Keeping one direction of a positive remainder for a quartic potential in three dimensions

A particle in three dimensions has H = −∇² + V with V = 2r⁴ − r²/2 + r (ħ²/2m = 1). E₀ is its lowest energy with angular momentum ℓ = 1. Compare V with a solvable potential, then improve that bound by the Cauchy–Schwarz inequality.

Bounds are rounded outwards (lower ones down, upper ones up). Percentages come from the rounded numbers as printed.

Writing ψ = rYf(r), with Y a spherical harmonic, makes f a radial function in 5 dimensions, with ∇²f = f″ + 4f′/r and weight r⁴.

With the Coulomb potential V₀ = −12/r, H₀ has levels eₙ = −36/(n + 2)². It has φ = e^(−3r) at energy e₀ = −9 and a gap Δ = 5 above it. The remainder P = V − V₀ − 14 is nonnegative,
  r(V − V₀ − 14) = 2r⁵ − r³/2 + r² − 14r + 12 = r(r − 1)²(2r² + 4r + 11/2) + 8(r − 39/32)² + 15/128 ≥ 0
and dropping it gives E₀ ≥ −9 + 14 = 5.

Keep instead P ≥ |Pφ⟩⟨Pφ|/⟨P⟩ and H₀ ≥ e₀ + Δ(1 − |φ⟩⟨φ|). Their sum exceeds e₀ by at least the lower eigenvalue δ of a 2 × 2 matrix on the span of φ and Pφ, with trace Δ + ⟨P²⟩/⟨P⟩ and determinant Δ⟨P⟩. Averaging over the normalized φ², ⟨rⁿ⁺¹⟩/⟨rⁿ⟩ = (n + 5)/6, so ⟨1/r²⟩ = 3, ⟨1/r⟩ = 3/2, ⟨r⟩ = 5/6, ⟨r²⟩ = 5/6, ⟨r³⟩ = 35/36, ⟨r⁴⟩ = 35/27, ⟨r⁵⟩ = 35/18, ⟨r⁶⟩ = 175/54 and ⟨r⁸⟩ = 1925/162. Then
  ⟨P⟩ = ⟨2r⁴ − r²/2 + r − 14 + 12/r⟩ = 70/27 − 5/12 + 5/6 − 14 + 18 = 757/108
  ⟨P²⟩ = ⟨4r⁸ − 2r⁶ + 4r⁵ − 223r⁴/4 + 47r³ + 15r² − 40r + 220 − 336/r + 144/r²⟩ = 3850/81 − 175/27 + 70/9 − 7805/108 + 1645/36 + 25/2 − 100/3 + 220 − 504 + 432 = 12103/81
  trace = 5 + (12103/81)/(757/108) = 59767/2271 and determinant = 3785/108
so E₀ ≥ 5 + δ = 5 + 59767/4542 − √((59767/4542)² − 3785/108) > 6.40. From above, φ itself gives E₀ ≤ 5 + 757/108 = 1297/108 < 12.01.

The state f = e^(−a²r²/2) has ⟨rⁿ⁺²⟩/⟨rⁿ⟩ = (n + 5)/(2a²) and ⟨r⟩ = 8/(3√π·a), and kinetic energy 5a²/2. So ⟨H⟩ = 5a²/2 + 35/(2a⁴) − 5/(4a²) + 8/(3√π·a), which has a minimum near a = 1.55, and a = 3/2 gives E₀ ≤ 45/8 + 280/81 − 5/9 + 16/(9√π) < 9.53.

So 6.40 ≤ E₀ ≤ 9.53, a gap of 33% of the height above the bottom of the well. Numerically (uncertified) E₀ ≈ 9.412. On the same scale the lower bounds 5.00 and 6.40 miss it by 47% and 32%, and the upper bounds 12.01 and 9.53 by 28% and 1.3%. The projection recovers 32% of what dropping P lost. Temple's inequality can't use this φ and this gap, because ⟨P⟩ ≥ Δ.